Young-diagram inequalities for the SU(4) checkerboard ladder

For each n ∈ ℤ, the sites aₙ, bₙ, cₙ and dₙ have four states (colours), P swaps two sites, and

H = Σₙ [−2 [P(aₙ, cₙ) + P(bₙ, dₙ) + P(cₙ, aₙ₊₁) + P(dₙ, bₙ₊₁) + P(aₙ, bₙ) + P(cₙ, dₙ)] + P(aₙ, dₙ) + P(bₙ, cₙ)].

Bound the ground-state energy per cell, e, in exact rationals.

Averaged over n, let x = ⟨P(aₙ, cₙ) + P(bₙ, dₙ)⟩/2, y = ⟨P(cₙ, aₙ₊₁) + P(dₙ, bₙ₊₁)⟩/2, z = ⟨P(aₙ, bₙ) + P(cₙ, dₙ)⟩/2 and u = ⟨P(aₙ, dₙ) + P(bₙ, cₙ)⟩/2, so that e = −4x − 4y − 4z + 2u. A block here is two groups of sites, with one coupling inside each and one between them. The sum P(A) of all swaps in a group equals Σ(column − row) over the boxes of its Young diagram, which has at most four rows and is written by row lengths. The swaps across are P(A; B) = P(A ∪ B) − P(A) − P(B), and α⊗β → γ gives the diagrams of A, B and A ∪ B. A block's lowest level, averaged over its images under the lattice's symmetries, is a linear inequality on the means, and a linear program combines these.

Single bonds give x ≤ 1, y ≤ 1, z ≤ 1 and u ≥ −1, so e ≥ −4 − 4 − 4 − 2 = −14.

Blocks of three sites:
- −2P(b₁, c₁; a₁) + P(b₁, c₁) is least for [11]⊗[1] → [21], at −2(0 + 1) + (−1) = −3, tied with [2]⊗[1] → [3], so −2x − 2z + u ≥ −3 (the last optimum had −5).
Then e = 2(−2x − 2z + u) − 4y ≥ −6 − 4 = −10. An optimal point is x = 0, y = 1, z = 1, u = −1.

From above, take products of antisymmetrized blocks. A swap is −1 inside one, and between blocks its mean is the chance of equal colours. Periods of 1, 2 and 3 cells were searched.
- Single sites, repeated every cell: give colour 1 to a₁, b₁, c₁, d₁. Then x = 1, y = 1, z = 1 and u = 1, so e ≤ −10.

The bounds meet: e = −10 exactly, and the last trial state is a ground state. Every ground state has y = 1 and −2x − 2z + u = −3.

With coupling J on the u bonds, e = −4x − 4y − 4z + 2Ju. The inequalities above give:

J | optimal x, y, z, u | e ≥
0 to 1 | 1, 1, 1, 1 | −12 + 2J
1 to 8 | 0, 1, 1, −1 | −8 − 2J

The trial state that gave −10 now has energy −12 + 2J, so it is a ground state for 0 ≤ J ≤ 1.